A sum of squares for the Hubbard model on an open chain of four sites

The operator cᵢσ removes an electron of spin σ, with nᵢσ = c†ᵢσcᵢσ and nᵢ = nᵢ↑ + nᵢ↓. Summing over both spins, over all sites and over the bonds 1–2, 2–3, 3–4, H = −Σ t(c†ᵢσcⱼσ + h.c.) + Σ U nᵢ↑nᵢ↓. There are N particles. Enclose the lowest eigenvalue E₀ for
  t = 3 on 2–3 and 1 elsewhere; U = 4; N = 4

Bounds are rounded outwards (lower ones down, upper ones up). Unless stated otherwise, percentages come from the rounded numbers as printed.

The aim is to write the energy as a constant plus squares A†A, whose means cannot be negative. H is unchanged by complex conjugation, ↑ ↔ ↓ and the site permutation (1 4)(2 3). Average the ground state over the group that these generate, and write ≃ between operators that then have equal means. Then H ≃ −8c†₁↑c₂↑ − 12c†₂↑c₃↑ + 8n₁↑n₁↓ + 8n₂↑n₂↓. Take
  A₁ = 4c₁↑ − 7c₂↑ + 9c₃↑ − 2n₁↓c₁↑ − 6n₂↓c₂↑
    A₁†A₁ = 16n₁↑ + 49n₂↑ + 81n₃↑ − 12n₁↑n₁↓ + 120n₂↑n₂↓ − (28c†₁↑c₂↑ − 36c†₁↑c₃↑ + 63c†₂↑c₃↑ − 14n₁↓c†₁↑c₂↑ + 18n₁↓c†₁↑c₃↑ + 24n₂↓c†₁↑c₂↑ + 54n₂↓c†₂↑c₃↑ − 12n₁↓n₂↓c†₁↑c₂↑ + h.c.) ≃ 16n₁↑ + 130n₂↑ − 56c†₁↑c₂↑ + 72c†₁↑c₃↑ − 126c†₂↑c₃↑ − 12n₁↑n₁↓ + 120n₂↑n₂↓ + 28n₁↑c†₁↓c₂↓ − 36n₁↑c†₁↓c₃↓ − 48n₂↑c†₁↓c₂↓ − 108n₂↑c†₂↓c₃↓ + 24n₁↑n₂↑c†₁↓c₂↓
  A₂ = 3c†₂↑ + 5c†₃↑ + 4c†₄↑ − 2n₃↓c†₃↑ − 2n₄↓c†₄↑
    A₂†A₂ = 50 − 9n₂↑ − 25n₃↑ − 16n₃↓ − 16n₄↑ − 12n₄↓ + 16n₃↑n₃↓ + 12n₄↑n₄↓ − (15c†₂↑c₃↑ + 12c†₂↑c₄↑ + 20c†₃↑c₄↑ − 6n₃↓c†₂↑c₃↑ − 8n₃↓c†₃↑c₄↑ − 6n₄↓c†₂↑c₄↑ − 10n₄↓c†₃↑c₄↑ + 4n₃↓n₄↓c†₃↑c₄↑ + h.c.) ≃ 50 − 28n₁↑ − 50n₂↑ − 40c†₁↑c₂↑ − 24c†₁↑c₃↑ − 30c†₂↑c₃↑ + 12n₁↑n₁↓ + 16n₂↑n₂↓ + 20n₁↑c†₁↓c₂↓ + 12n₁↑c†₁↓c₃↓ + 16n₂↑c†₁↓c₂↓ + 12n₂↑c†₂↓c₃↓ − 8n₁↑n₂↑c†₁↓c₂↓
  A₃ = n₄↑ − 2c†₄↑c₃↑ + 6n₄↑n₄↓
    A₃†A₃ = 4n₃↑ + n₄↑ − 4n₃↑n₄↑ + 48n₄↑n₄↓ − (2c†₃↑c₄↑ + 12n₄↓c†₃↑c₄↑ + h.c.) ≃ n₁↑ + 4n₂↑ − 4c†₁↑c₂↑ + 48n₁↑n₁↓ − 4n₁↑n₂↑ − 24n₁↑c†₁↓c₂↓
  A₄ = 3c†₂↑c†₂↓ − 2c†₂↓c†₃↑ (a Q condition, as squares of pairs c†c† are called)
    A₄†A₄ = 13 − 9n₂↑ − 13n₂↓ − 4n₃↑ + 9n₂↑n₂↓ + 4n₂↓n₃↑ − (6c†₂↑c₃↑ − 6n₂↓c†₂↑c₃↑ + h.c.) ≃ 13 − 26n₂↑ − 12c†₂↑c₃↑ + 9n₂↑n₂↓ + 4n₂↑n₃↓ + 12n₂↑c†₂↓c₃↓
  A₅ = c†₃↑c₂↓ − c†₃↑c₃↓ (a G condition, as squares of one-body operators are called)
    A₅†A₅ = n₂↓ + n₃↓ − n₂↓n₃↑ − n₃↑n₃↓ − (c†₂↓c₃↓ − n₃↑c†₂↓c₃↓ + h.c.) ≃ 2n₂↑ − 2c†₂↑c₃↑ − n₂↑n₂↓ − n₂↑n₃↓ + 2n₂↑c†₂↓c₃↓
  (Σn − 4) ≃ −4 + 4n₁↑ + 4n₂↑, whose mean is 0
Let W = 2A₁†A₁ + 6A₂†A₂ + 7A₃†A₃ + 7A₄†A₄ + 30A₅†A₅ + 33(Σn − 4), and compare it with the energy term by term:
operator | coefficient in W | in 48H
c†₁↑c₂↑ | 2·(−56) + 6·(−40) + 7·(−4) = −380 | −384
c†₂↑c₃↑ | 2·(−126) + 6·(−30) + 7·(−12) + 30·(−2) = −576 | −576
n₁↑n₁↓ | 2·(−12) + 6·12 + 7·48 = 384 | 384
n₂↑n₂↓ | 2·120 + 6·16 + 7·9 + 30·(−1) = 369 | 384
n₁↑ | 2·16 + 6·(−28) + 7 + 33·4 = 3 | 0
c†₁↑c₃↑ | 2·72 + 6·(−24) = 0 | 0
n₂↑c†₁↓c₂↓ | 2·(−48) + 6·16 = 0 | 0
n₂↑ | 2·130 + 6·(−50) + 7·4 + 7·(−26) + 30·2 + 33·4 = −2 | 0
n₁↑c†₁↓c₂↓ | 2·28 + 6·20 + 7·(−24) = 8 | 0
n₁↑c†₁↓c₃↓ | 2·(−36) + 6·12 = 0 | 0
n₂↑c†₂↓c₃↓ | 2·(−108) + 6·12 + 7·12 + 30·2 = 0 | 0
n₁↑n₂↑c†₁↓c₂↓ | 2·24 + 6·(−8) = 0 | 0
n₁↑n₂↑ | 7·(−4) = −28 | 0
n₂↑n₃↓ | 7·4 + 30·(−1) = −2 | 0
1 | 6·50 + 7·13 + 33·(−4) = 259 | 0
So 48H ≃ W − 259 − 3n₁↑ + 2n₂↑ − 4c†₁↑c₂↑ + 28n₁↑n₂↑ + 15n₂↑n₂↓ + 2n₂↑n₃↓ − 8n₁↑c†₁↓c₂↓. As ⟨W⟩ ≥ 0 and products of n's have means in [0, 1] and the other terms in [−½, ½], E₀ ≥ (−259 − 3 − 2 − 4)/48 = −67/12 ≥ −5.5834.

For an upper bound, take the product (unnormalized; a ket lists its sites' occupations 0, ↑, ↓ or 2, and its own creation operators stand in the order of those sites, ↑ before ↓):
  |2↑0⟩ + |20↑⟩ − 4|↑20⟩ − 5|↑↑↓⟩ + 6|↑↓↑⟩ − 4|↑02⟩ + |02↑⟩ − |0↑2⟩ on sites 1, 2 and 3, with ⟨c†₁↑c₂↑⟩ = ⟨c†₁↓c₂↓⟩ = 10/97, ⟨c†₂↑c₃↑⟩ = ⟨c†₂↓c₃↓⟩ = 45/97, ⟨n₁↑n₁↓⟩ = 2/97, ⟨n₂↑n₂↓⟩ = ⟨n₃↑n₃↓⟩ = 17/97
  |↑⟩ on site 4
The blocks are created one after another. Between two of them, hopping has mean 0, and densities are independent. This gives −4·(10/97) − 12·(45/97) = −580/97 from the hopping and 4·(2/97) + 8·(17/97) = 144/97 from the interaction. So ⟨H⟩ = −436/97 ≤ −4.4948.

Hence −5.5834 ≤ E₀ ≤ −4.4948, a gap of 18% of the energy that the trial state gains by hopping (5.979). Numerically (uncertified) E₀ ≈ −4.7812, so the lower bound has 74% of the slack. Of the unrounded lower bound's slack in the ground state, in shares rounded to add up, the squares in turn hold 20%, 13%, 16%, 3%, 5%, and the leftover terms 43%.